Partition function of an Ising spin glass on a small-world ring

Spins σ = ±1 on sites a to n have H = −ΣJσσ′ over 24 bonds.
J = 1: ci, ef, fi, ij, kl, lm
J = −1: ai, an, bc, gh, jk, mn
J = 2: ab, cd, dk, el, fg, hi
J = −2: bj, cf, cj, de, di, gm
Bound ln Z at kT = 3.

Bounds are rounded outwards (lower ones down, upper ones up), and the gaps between them come from the printed numbers.

As a trial state, keep only the tree ab, an, bj, cd, cf, cj, de, di, dk, el, fg, gm, hi. Correlations multiply along it, with t₁ = tanh(1/3) = 0.3215 and t₂ = tanh(2/3) = 0.5828, so the other bonds' J⟨σσ⟩ are: ai via bjcd, t₂⁵; bc via j, −t₂²; ci via d, −t₂²; ef via dc, t₂³; fi via cd, t₂³; gh via fcdi, −t₂⁵; ij via dc, t₂³; jk via cd, t₂³; kl via de, −t₂³; lm via edcfg, −t₂⁶; mn via gfcjba, t₁t₂⁶. Gibbs–Bogoliubov adds (−2t₂² + 3t₂³ − t₂⁶ + t₁t₂⁶)/T to 14 ln 2 + 12 ln cosh(2/3) + ln cosh(1/3), so ln Z ≥ 12.211. Retuning the tree's correlations gives 12.277, with cd moving most, to 0.78.

If a random tree contains each bond with probability ρ, then H is the mean of tree models with couplings J/ρ, and convexity bounds ln Z from above. With the two trees
ab, an, bc, cd, di, dk, ef, el, fg, fi, gm, hi, ij
ai, bj, cf, ci, cj, de, dk, gh, hi, jk, kl, lm, mn
equally likely, ln Z ≤ 14 ln 2 + 5 ln cosh(4/3) + 8 ln cosh(2/3) ≤ 14.901. Weighting all spanning trees by Π|J| makes ρ = |J| times the effective resistance: it runs from about 0.25 on ci to about 0.76 on hi. The unrounded values give 14.794.

Any n sites can hold Σρ ≤ n − 1, and within that limit the best ρ evens out |J|/ρ. Taking the densest part each time, and then contracting it, gives the bonds among a, b, c, d, e, f, i, j, k, l, with Σ|J| = 26 for nine tree bonds; then fg, gh, gm, hi, lm, with Σ|J| = 8 for three tree bonds; then an, mn, with Σ|J| = 2 for one tree bond. So ln Z ≤ 14 ln 2 + 9 ln cosh(26/27) + 3 ln cosh(8/9) + ln cosh(2/3) ≤ 14.621, whatever the signs.

Splitting Z by the relative signs of some spins merges them into one, which feels the sum of their fields. Each line bounds one branch's ln Z with its own best ρ, after any constant ΣJσσ′/T among the merged spins.
c = i: field −a − b − f + 2h − j; 1/3 + 13 ln 2 + 6 ln cosh(7/9) + 5 ln cosh(11/15) + ln cosh(2/3) ≤ 12.448
c = −i: field a − b + 4d − 3f − 2h − 3j; −1/3 + 13 ln 2 + ln cosh(4/3) + 7 ln cosh(1) + 3 ln cosh(8/9) + ln cosh(2/3) ≤ 13.685
c = i = b: field a − f + 2h − 3j; 12 ln 2 + ln cosh(1) + 3 ln cosh(7/9) + 5 ln cosh(11/15) + 2 ln cosh(1/2) ≤ 11.060
c = i = −b: field −3a − f + 2h + j; 2/3 + 12 ln 2 + ln cosh(1) + 3 ln cosh(7/9) + 7 ln cosh(2/3) ≤ 11.699
c = −i = b: field 3a + 4d − 3f − 2h − 5j; −2/3 + 12 ln 2 + ln cosh(5/3) + ln cosh(4/3) + 5 ln cosh(1) + 3 ln cosh(8/9) + ln cosh(2/3) ≤ 12.800
c = −i = −b: field −a + 4d − 3f − 2h − j; 12 ln 2 + ln cosh(4/3) + 2 ln cosh(1) + 5 ln cosh(13/15) + ln cosh(2/3) + 2 ln cosh(1/2) ≤ 12.022
The table sums Z over these branches and those of further splits, giving each its own retuned tree for the lower bound. The spins are picked greedily for the upper bound, in an untimed search. Gaps are relative to ln Z − 14 ln 2, which by enumeration is 2.973.
spins merged | ln Z ≥ | ln Z ≤ | gap | time
ci | 12.413 | 13.940 | 51% | 0.1 s
cib | 12.457 | 13.477 | 34% | 0.3 s
cibg | 12.508 | 13.260 | 25% | 0.4 s
cibgn | 12.553 | 13.161 | 20% | 0.8 s
cibgna | 12.553 | 13.161 | 20% | 1 s
cibgnah | 12.553 | 13.161 | 20% | 2 s
cibgnahe | 12.594 | 13.163 | 19% | 4 s

Of four rings of 3 bonds, all are frustrated; of twelve rings of 4 bonds, delk and fghi are frustrated. Enumeration gives the levels −26 (×4), −24 (×10), −22 (×14), −20 (×52), … and ln Z = 12.677. Bethe's choice ρ = 1 gives 12.849. At other temperatures, without branching, ln Z is bounded as follows.
T | tree ≥ | exact | reweighted ≤
12 | 9.87 | 9.91 | 10.05
6 | 10.35 | 10.49 | 11.06
3/2 | 19.21 | 19.59 | 25.04
3/4 | 36.13 | 36.23 | 48.71